Bounds on the magnetization of the Hubbard model on a chain with four-rings and six sites per cell at n = 1

Spin-½ electrons move on an infinite one-dimensional lattice with sites A, B, C, D, E and F in each cell. Each cell's bonds, with the far end's cell offset in brackets, are of two types:
  α: A–C, A–E, A–F, B–C, B–E, B–F
  β: A–D, D–B(1)
Coordination numbers are 4 for A and B, and 2 for C, D, E and F.

  H = −Σ_bonds t T_ij + Σ_sites (U/2) q_i²,

with T_ij = Σ_σ (c†_iσ c_jσ + h.c.) and q_i = n_i − 1. Here t = 1 and U = 12. There is n = 1 electron per site. Let m be twice the total Sᶻ per site, and e(m) the lowest energy per site at that m. How large can m be in a ground state, with and without a field term −b m?

Bounds are rounded outwards (lower ones down, upper ones up), the lines' intercepts down and trial values Φ up; a tiny safety margin can shift even round values. Percentages come from the printed numbers, and the percentage of saturation is rounded up.

Lower bounds come from Anderson's argument. In a symmetry-averaged state equivalent terms have equal means, so one cell of H − 2bSᶻ has the same mean as any cluster operator h with the same total coefficient for each type of term. That mean is at least the lowest level of h over all particle numbers. The equivalent sites are A ~ B and C ~ E ~ F. The coefficients are optimized on the sites A0 B0 C0 D0, and then on D0 A1 B1 C1 D1 E1 F1, in 0.9 s a point. Sites are named by position, so B1 is site B of cell 1. Upper bounds are from matrix-product states of bond dimension up to 56. The gap between the two is given relative to the energy 0.2597 that the lowest trial state gains over uncorrelated sites, filled at random so as to minimize just the on-site terms. These have energy 0.

At m = 1/6, with sites numbered from 1 as listed, the coefficients on four sites, at b = 0.17, round to
  h = −3.77 T_13 − 2.23 T_23 − 2 T_14 + 12.15 q_1² − 0.15 q_2² + 18 q_3² + 6 q_4² − 0.19 Sᶻ_1 − 0.49 Sᶻ_2 − 1.02 Sᶻ_3 − 0.34 Sᶻ_4.
With 0, 1, 2, … electrons the lowest levels are about 36.00, 15.47, 3.11, −2.886, −2.887, −2.886, 3.11, 15.47, 36.00. The proved minimum gives e ≥ [−2.8869 + 0.17]/6 ≥ −0.4529.

At m = 5/6, the coefficients on four sites, at b = 0.7, round to
  h = −3.78 T_13 − 2.22 T_23 − 2 T_14 + 12.14 q_1² − 0.14 q_2² + 18 q_3² + 6 q_4² − 1.98 Sᶻ_1 − 0.82 Sᶻ_2 − 4.2 Sᶻ_3 − 1.4 Sᶻ_4.
The levels are about 36.00, 14.01, 1.86, −4.190, −4.200, −4.190, 1.86, 14.01, 36.00. The proved minimum gives e ≥ [−4.2001 + 0.7 × 5]/6 ≥ −0.1167. A separate certificate, not shown, has less rounded coefficients, and its own minimum over all particle numbers gives −0.1162.

The table's other lower bounds, including all those on 7 sites, come from separate certificates that are not shown. Unless stated otherwise, what follows uses the better lower bound in each row. Full polarization is m = 1. Each certificate holds at every m, as a line of slope b below e(m).
m | lower bound, 4 sites | lower bound, 7 sites | upper bound | gap | the better bound's line
0 | −0.4681 | −0.2866 | −0.2591 | 11% | −0.2866
1/6 | −0.4529 | −0.2866 | −0.2593 | 11% | −0.2866
1/3 | −0.4061 | −0.2866 | −0.2597 | 10% | −0.2866
1/2 | −0.3352 | −0.2471 | −0.2160 | 12% | −0.4531 + 0.412m
2/3 | −0.2324 | −0.1785 | −0.1634 | 5.8% | −0.4532 + 0.412m
5/6 | −0.1162 | −0.0914 | −0.0833 | 3.1% | −0.5481 + 0.548m
The fully polarized state is a single product state, with e(1) = 0 exactly.

Without a field, no line may lie above a trial energy at the ground state's m. Here the state with m = 1/3 reaches −0.2597, so m ≤ (−0.2597 + 0.4531)/0.412 ≤ 0.47. That is 47% of saturation at most. The lattice is bipartite and half filled, so Lieb's theorem gives finite periodic samples a ground state with m up to 1/3, from sublattices of 4 and 2 sites per cell. By convexity and spin reversal e(0) is the minimum, so full polarization costs at least 0.0000 + 0.2597 = 0.2597 and at most 0.0000 + 0.2866 = 0.2866 per site. To beat the state with m = 5/6, saturation needs b ≥ (0.0000 + 0.0833)/(1/6) ≥ 0.499.

In a field, m minimizes e − bm. A line a + sm and a trial value Φ of e − bm then require a + (s − b)m ≤ Φ.
  At b = 0.1 the state with m = 1/3 reaches −0.2930, so m ≥ (−0.2930 + 0.2866)/(0 − 0.1) ≥ 0.06 and m ≤ (−0.2930 + 0.4531)/(0.412 − 0.1) ≤ 0.52.
  At b = 0.22 the state with m = 1/3 reaches −0.3330, so m ≥ (−0.3330 + 0.2866)/(0 − 0.22) ≥ 0.21 and m ≤ (−0.3330 + 0.4531)/(0.412 − 0.22) ≤ 0.63.
  At b = 0.32 the state with m = 2/3 reaches −0.3767, so m ≥ (−0.3767 + 0.2866)/(0 − 0.32) ≥ 0.28 and m ≤ (−0.3767 + 0.5481)/(0.548 − 0.32) ≤ 0.76.
  At b = 0.44 the state with m = 2/3 reaches −0.4567, so m ≥ (−0.4567 + 0.2866)/(0 − 0.44) ≥ 0.38 and m ≤ (−0.4567 + 0.5481)/(0.548 − 0.44) ≤ 0.85.

Convexity also brackets the field that holds a given m between chords (lower limits under 0.01 are left out):
  m = 1/6: b ≤ (−0.2597 + 0.2866)/(1/6) ≤ 0.17
  m = 1/3: b ≤ (−0.1634 + 0.2866)/(1/3) ≤ 0.37
  m = 1/2: b ≥ (−0.2471 + 0.2597)/(1/6) ≥ 0.07 and b ≤ (−0.0833 + 0.2471)/(1/3) ≤ 0.50
  m = 2/3: b ≥ (−0.1785 + 0.2597)/(1/3) ≥ 0.24 and b ≤ (0.0000 + 0.1785)/(1/3) ≤ 0.54
  m = 5/6: b ≥ (−0.0914 + 0.1634)/(1/6) ≥ 0.43 and b ≤ (0.0000 + 0.0914)/(1/6) ≤ 0.55